Is there a gap in a weighted Fredkin chain?

Each site of an infinite chain has the states |u⟩, |d⟩, and H = Σhᵢ, where hᵢ acts on 3 consecutive sites as P₁ + 2P₂, with orthogonal projectors on
P₁: |udu⟩ − |uud⟩
P₂: 2|dud⟩ − 3|udd⟩
Bound Δ, the infimum of the positive spectrum over all finite defects and domain walls between zero-energy states.

Lower bounds on the levels εₘ are rounded down.

The moves conserve the count N(d). Up to period 3, the repeating patterns on which no term acts are u and d.

On 4 sites, h₁+h₂ splits the strings on which it acts into connected classes:
uuud uudu uduu: [[1,−1,0], [−1,2,−1], [0,−1,1]]/2, eigenvalues 0, 1/2, 3/2
uudd udud: [[49,−37], [−37,29]]/26, characteristic polynomial 13x² − 39x + 1, eigenvalues (39 − √1469)/26, (39 + √1469)/26
uddu duud dudu: [[36,0,−24], [0,13,−13], [−24,−13,29]]/26, characteristic polynomial x(13x² − 39x + 22), eigenvalues 0, (39 − √377)/26, (39 + √377)/26
uddd dudd ddud: [[18,−12,0], [−12,26,−12], [0,−12,8]]/13, eigenvalues 0, 14/13, 38/13

On 5 sites, h₁+h₂+h₃ has these lowest classes:
uuuud uuudu uuduu uduuu: [[1,−1,0,0], [−1,2,−1,0], [0,−1,2,−1], [0,0,−1,1]]/2, characteristic polynomial x(x − 1)(2x² − 4x + 1), eigenvalues 0, (2 − √2)/2, 1, (2 + √2)/2
uuudd uudud uuddu uduud ududu: [[49,−37,0,0,0], [−37,42,0,−13,0], [0,0,49,0,−37], [0,−13,0,26,−13], [0,0,−37,−13,42]]/26, characteristic polynomial (52x² − 182x + 53)(52x³ − 234x² + 209x − 4), eigenvalues 0.0196, (91 − 5√221)/52, 1.20, (91 + 5√221)/52, …
uuddd ududd uddud duudd dudud: [[49,−37,0,0,0], [−37,65,−24,0,0], [0,−24,52,0,−24], [0,0,0,49,−37], [0,0,−24,−37,45]]/26, eigenvalues 0.0209, 0.622, 1.95, 3.37, …
udduu duuud duudu duduu: [[36,0,0,−24], [0,13,−13,0], [0,−13,26,−13], [−24,0,−13,29]]/26, characteristic polynomial x(52x³ − 208x² + 231x − 62), eigenvalues 0, 0.395, 1.32, 2.28
udddu duddu dduud ddudu: [[36,−24,0,0], [−24,52,0,−24], [0,0,13,−13], [0,−24,−13,29]]/26, characteristic polynomial x(169x³ − 845x² + 1156x − 428), eigenvalues 0, 0.607, 1.39, 3.00

Lower bounds. Let εₘ be the least nonzero level of m consecutive terms with open ends. Terms more than 2 apart commute, so their products are ≥ 0, and ‖h‖ ≤ 2. Squaring the block and adding its translates, as Knabe did, then gives Δ ≥ (mεₘ − 2² × 2)/(m − 2), which no length below makes positive. A semidefinite program also looks for a γ for which H² − γH splits into positive m-term pieces and positive distant products, so Δ ≥ γ.
m | largest matrix | εₘ ≥ | in the class of | unknowns in the program | γ | seconds
3 | 5 | 0.0195 | uuudd | 12 | fails (≈ −0.80) | 0.03
4 | 9 | 0.0156 | uuuudd | 54 | fails (≈ −0.10) | 0.05
5 | 14 | 0.0129 | uuuuudd | 200 | none | 0.09
6 | 28 | 0.0110 | uuuuuudd | – | not run | 0.04
7 | 48 | 0.00959 | uuuuuuudd | – | not run | 0.07
8 | 90 | 0.00844 | uuuuuuuudd | – | not run | 0.1
9 | 165 | 0.00752 | uuuuuuuuudd | – | not run | 0.2

Upper bounds. H maps a finite defect in such patterns only to other shapes and positions of it, and any positive level among these is at least Δ (z is the Bloch phase per step, tried at ±1). A search of hundreds of defects for low levels gave these examples:
- …ddd u ddd… only hops, in steps of 1. On it 13H = 26 − 12z − 12z⁻¹. At z = 1 this is 2/13.
- …uuu d uuu… only hops, in steps of 1. On it 2H = 2 − z − z⁻¹. Its rank is 0 at z = 1 but 1 at z = −1. So a band rises continuously from zero, as about 0.50 times the squared change in wave number.

Hence Δ = 0, and no block of any length could give a positive bound.